Anticommuting sets for an Ising model with Dzyaloshinskii–Moriya terms on an open chain of three sites

Each site has a spin ½ with Pauli matrices X, Y, Z, and a string is a product of these. Enclose the lowest eigenvalue E₀ of
  (a) H = Z₁Z₂ + Z₂Z₃ + X₁Z₂ − Z₁X₂ + X₂Z₃ − Z₂X₃
  (b) H = Z₁Z₂ + 4Z₂Z₃ + X₁Z₂ − Z₁X₂ + 2X₂Z₃ − 2Z₂X₃
  (c) H = −4Z₁Z₂ − 2Z₂Z₃ + 2X₁Z₂ − 2Z₁X₂ + X₂Z₃ − Z₂X₃
  (d) H = 2Z₁Z₂ + Z₂Z₃ + 2X₁Z₂ − 2Z₁X₂ + X₂Z₃ − Z₂X₃

Bounds are rounded outwards (lower ones down, upper ones up). Percentages come from the rounded numbers as printed.

(a) Giving each term its own lowest eigenvalue, E₀ ≥ −6. These terms anticommute:
  Z₁Z₂ with X₁Z₂, Z₁X₂, X₂Z₃
  Z₂Z₃ with Z₁X₂, X₂Z₃, Z₂X₃
  X₁Z₂ with X₂Z₃
  Z₁X₂ with Z₂X₃
A sum Σ aP of mutually anticommuting strings squares to Σ a², so it is at least −√(Σ a²). Splitting the terms into such groups,
  −Z₁X₂ − Z₂X₃ + Z₂Z₃ ≥ −√(1 + 1 + 1) = −√3
  X₁Z₂ + Z₁Z₂ + X₂Z₃ ≥ −√(1 + 1 + 1) = −√3
and E₀ ≥ −2√3 ≥ −3.4642.

For an upper bound, take the state (unnormalized, with Z = 1 on ↑):
  |↑↑↑⟩ + 5|↑↑↓⟩ − 7|↑↓↑⟩ + 6|↑↓↓⟩ − 4|↓↑↓⟩ − 3|↓↓↑⟩ + 2|↓↓↓⟩ on sites 1, 2 and 3, with ⟨X₁Z₂⟩ = −53/70, ⟨Z₁X₂⟩ = 31/70, ⟨Z₁Z₂⟩ = −31/70, ⟨X₂Z₃⟩ = ⟨Z₂Z₃⟩ = −29/70, ⟨Z₂X₃⟩ = 53/70
This gives ⟨H⟩ = −31/70 − 29/70 − 53/70 − 31/70 − 29/70 − 53/70 = −113/35 ≤ −3.2285.

Hence −3.4642 ≤ E₀ ≤ −3.2285, a gap of 7.3% of the trial energy's depth below the spectrum's mean (at 0). Numerically (uncertified) E₀ ≈ −3.2361, so the lower bound has 97% of the slack.

(b) Term by term, E₀ ≥ −11. Grouping the terms,
  −Z₁X₂ − 2Z₂X₃ + 4Z₂Z₃ ≥ −√(1 + 4 + 16) = −√21
  X₁Z₂ + Z₁Z₂ + 2X₂Z₃ ≥ −√(1 + 1 + 4) = −√6
and E₀ ≥ −√6 − √21 ≥ −7.0321.

Putting a = ⟨P⟩ gives Σ⟨P⟩² ≤ 1 on any such set. These inequalities can be added with weights, even where the sets overlap. The weighted sets
  1 × {Z₁Z₂, X₁Z₂, X₂Z₃}
  2 × {Z₂Z₃, Z₁X₂, Z₂X₃}
  1 × {Z₂Z₃, X₂Z₃}
add up to ⟨Z₁Z₂⟩² + 3⟨Z₂Z₃⟩² + ⟨X₁Z₂⟩² + 2⟨Z₁X₂⟩² + 2⟨X₂Z₃⟩² + 2⟨Z₂X₃⟩² ≤ 4. By Cauchy–Schwarz, with each squared coupling divided by its coefficient in that sum,
  ⟨H⟩² ≤ 4·(1 + 16/3 + 1 + 1/2 + 4/2 + 4/2) = 142/3,
so E₀ ≥ −6.8800.

For an upper bound, take the state:
  |↑↑↓⟩ + 6|↑↓↑⟩ − |↑↓↓⟩ − 3|↓↑↑⟩ − 7|↓↑↓⟩ + 6|↓↓↑⟩ − 2|↓↓↓⟩ on sites 1, 2 and 3, with ⟨X₁Z₂⟩ = −45/68, ⟨Z₁X₂⟩ = 3/68, ⟨Z₁Z₂⟩ = −27/68, ⟨X₂Z₃⟩ = −31/68, ⟨Z₂X₃⟩ = 39/68, ⟨Z₂Z₃⟩ = −27/34
This gives ⟨H⟩ = −27/68 + 4·(−27/34) − 45/68 − 3/68 + 2·(−31/68) − 2·(39/68) = −431/68 ≤ −6.3382.

Hence −6.8800 ≤ E₀ ≤ −6.3382, a gap of 8.5% of the trial energy's depth below the spectrum's mean (at 0). Numerically E₀ ≈ −6.3574, so the lower bound has 96% of the slack.

(c) Term by term, E₀ ≥ −12. Grouping the terms,
  −2Z₁X₂ − Z₂X₃ − 2Z₂Z₃ ≥ −√(4 + 1 + 4) = −3
  2X₁Z₂ − 4Z₁Z₂ + X₂Z₃ ≥ −√(4 + 16 + 1) = −√21
and E₀ ≥ −3 − √21 ≥ −7.5826.

The weighted sets
  1 × {Z₁Z₂, Z₁X₂}
  6 × {Z₁Z₂, X₁Z₂, X₂Z₃}
  4 × {Z₂Z₃, Z₁X₂, Z₂X₃}
add up to 7⟨Z₁Z₂⟩² + 4⟨Z₂Z₃⟩² + 6⟨X₁Z₂⟩² + 5⟨Z₁X₂⟩² + 6⟨X₂Z₃⟩² + 4⟨Z₂X₃⟩² ≤ 11. By Cauchy–Schwarz,
  ⟨H⟩² ≤ 11·(16/7 + 4/4 + 4/6 + 4/5 + 1/6 + 1/4) = 23881/420,
so E₀ ≥ −7.5406.

For an upper bound, take these blocks side by side:
  |↑↑⟩ + 2|↑↓⟩ − |↓↑⟩ + 7|↓↓⟩ on sites 1 and 2, with ⟨X₂⟩ = −2/11, ⟨Z₂⟩ = −51/55, ⟨X₁Z₂⟩ = −6/11, ⟨Z₁X₂⟩ = 18/55, ⟨Z₁Z₂⟩ = 9/11
  |↑⟩ − 4|↓⟩ on site 3, with ⟨X₃⟩ = −8/17, ⟨Z₃⟩ = −15/17
A term's mean is the product of its parts' means in the blocks. This gives ⟨H⟩ = −4·(9/11) − 2·(−51/55)·(−15/17) + 2·(−6/11) − 2·(18/55) + (−2/11)·(−15/17) − (−51/55)·(−8/17) = −1296/187 ≤ −6.9304.

Hence −7.5406 ≤ E₀ ≤ −6.9304, a gap of 8.8% of the trial energy's depth below the spectrum's mean (at 0). Numerically E₀ ≈ −6.9906, so the lower bound has 90% of the slack.

(d) Term by term, E₀ ≥ −9. Grouping the terms,
  −2Z₁X₂ − Z₂X₃ + Z₂Z₃ ≥ −√(4 + 1 + 1) = −√6
  2X₁Z₂ + 2Z₁Z₂ + X₂Z₃ ≥ −√(4 + 4 + 1) = −3
and E₀ ≥ −3 − √6 ≥ −5.4495.

For an upper bound, take the state:
  2|↑↑↑⟩ + 2|↑↑↓⟩ + 5|↑↓↑⟩ − 5|↓↑↑⟩ − 4|↓↑↓⟩ + 4|↓↓↑⟩ on sites 1, 2 and 3, with ⟨X₁Z₂⟩ = −38/45, ⟨Z₁X₂⟩ = 2/3, ⟨Z₁Z₂⟩ = −7/15, ⟨X₂Z₃⟩ = −2/9, ⟨Z₂X₃⟩ = 8/15, ⟨Z₂Z₃⟩ = −16/45
This gives ⟨H⟩ = 2·(−7/15) − 16/45 + 2·(−38/45) − 2·(2/3) − 2/9 − 8/15 = −76/15 ≤ −5.0666.

Hence −5.4495 ≤ E₀ ≤ −5.0666, a gap of 7.6% of the trial energy's depth below the spectrum's mean (at 0). Numerically E₀ ≈ −5.0764, so the lower bound has 97% of the slack.